Quantum Max Cut on a 3-regular graph with 12 vertices and 18 edges

On 12 qubits, hᵢⱼ = (1 − SWAPᵢⱼ)/2 projects on a singlet. Bound the top eigenvalue λ of Σ hᵢⱼ over the 18 edges 1–2, 1–3, 1–6, 2–3, 2–5, 3–4, 4–5, 4–9, 5–6, 6–7, 7–8, 7–12, 8–9, 8–11, 9–10, 10–11, 10–12, 11–12.

Bounds are rounded outwards (lower ones down, upper ones up). Percentages come from the printed bounds, and the share of λ that the matching achieves is rounded down.

Any state's score bounds λ from below. A maximum cut, {1,3,5,7,9,11} | {2,4,6,8,10,12}, misses 1–3, 10–12, and scores 16/2 as a product state. Singlets on the matching 1–6, 2–5, 3–4, 7–12, 8–11, 9–10 leave 1/4 on the other edges, and score 6 + 12/4 = 9.

From above, a star of d edges has Σh ≤ (d+1)/2, so the positive parts of 2⟨h⟩ − 1 form a fractional matching. Its dual, yᵢ + yⱼ ≥ 1 with y = 1/2 on every vertex, gives λ ≤ (18 + 6)/2 = 12.

Squares of Hermitian operators are nonnegative, and expand by h² = h and {hᵢⱼ, hᵢₖ} = (hᵢⱼ + hᵢₖ − hⱼₖ)/2. Images are under the 4 symmetries generated by (1 3)(4 6)(7 9)(10 12) and (1 10)(2 11)(3 12)(4 7)(5 8)(6 9).
  (2 − (h₁,₂ + h₁,₃ + h₁,₆))² = 4 − 2(h₁,₂ + h₁,₃ + h₁,₆) − 0.5(h₂,₃ + h₂,₆ + h₃,₆), weight 12, 4 images
  (2 − (h₁,₂ + h₂,₃ + h₂,₅))² = 4 − 2(h₁,₂ + h₂,₃ + h₂,₅) − 0.5(h₁,₃ + h₁,₅ + h₃,₅), weight 12, 2 images
  (3 − 2h₂,₅ − (h₄,₅ + h₅,₆))² = 9 − 6h₂,₅ − 3.5(h₄,₅ + h₅,₆) − (h₂,₄ + h₂,₆) − 0.5h₄,₆, weight 24, 2 images
  (3 − 2h₁,₆ − (h₅,₆ + h₆,₇))² = 9 − 6h₁,₆ − 3.5(h₅,₆ + h₆,₇) − (h₁,₅ + h₁,₇) − 0.5h₅,₇, weight 24, 4 images
  (3 − 2(h₁,₂ + h₁,₃ + h₂,₃))² = 9 − 6(h₁,₂ + h₁,₃ + h₂,₃), weight 19, 2 images
The weighted sum is ≥ 0, with constant 4×12×4 + 2×12×4 + 2×24×9 + 4×24×9 + 2×19×9 = 1926. Dropping non-edges, each coefficient of −h should reach 168:
  1–2, 2–3, 10–11, 11–12: 2×12×2 + 12×0.5 + 19×6 = 168
  1–3, 10–12: 2×12×2 + 12×0.5 + 19×6 = 168
  1–6, 3–4, 7–12, 9–10: 12×2 + 24×6 = 168
  2–5, 8–11: 12×2 + 24×6 = 168
  4–5, 5–6, 7–8, 8–9: 2×24×3.5 = 168
  4–9, 6–7: 2×24×3.5 = 168
So λ ≤ 1926/168 < 11.4643.

Diagonalization certifies 10.69671 ≤ λ ≤ 10.69672. Measured from the lower end, the stars are 12% off and these squares 7.2%. At level k of a hierarchy, a semidefinite program finds the best sum of squares of degree-k polynomials in Paulis or swaps:
  Pauli level 1 (22 moments): λ ≤ 15.1759, 42% off
  swap level 1 (427 moments): λ ≤ 10.8248, 1.2% off
  Pauli level 2 (427 moments, 0.2 s): λ ≤ 10.7381, 0.39% off
  swap level 1 plus products of two edges (1695 moments, 3 s): λ ≤ 10.69676, <0.001% off

Uncertified ⟨h⟩ at swap level 1 (in brackets, the top eigenstate), for one edge of each symmetry class: 0.56 (0.59) on 1–2, 0.29 (0.18) on 1–3, 0.79 (0.82) on 1–6, 0.76 (0.73) on 2–5, 0.57 (0.58) on 4–5, 0.53 (0.46) on 4–9.

Total spin 6 scores 0. For each lower total spin S, the top eigenvalue, and its bound from swap level 1 with ⟨hS²⟩ = S(S+1)⟨h⟩ imposed:
  S = 5, irrep [11,1], dimension 12 − 1 = 11: x/2 ≈ 2.794, where x⁴ − 12x³ + 47x² − 66x + 20 = 0; bound 2.896
  S = 4, irrep [10,2], dimension 66 − 12 = 54: 5.347; bound 5.627
  S = 3, irrep [9,3], dimension 220 − 66 = 154: 7.418; bound 7.839
  S = 2, irrep [8,4], dimension 495 − 220 = 275: 9.025; bound 9.425
  S = 1, irrep [7,5], dimension 792 − 495 = 297: 10.056; bound 10.445
  S = 0, irrep [6,6], dimension 924 − 792 = 132: 10.697; bound 10.822
Only S = 0 has a bound reaching λ.

By the printed squares alone, the matching achieves 9/11.4643 ≥ 78.5% of λ.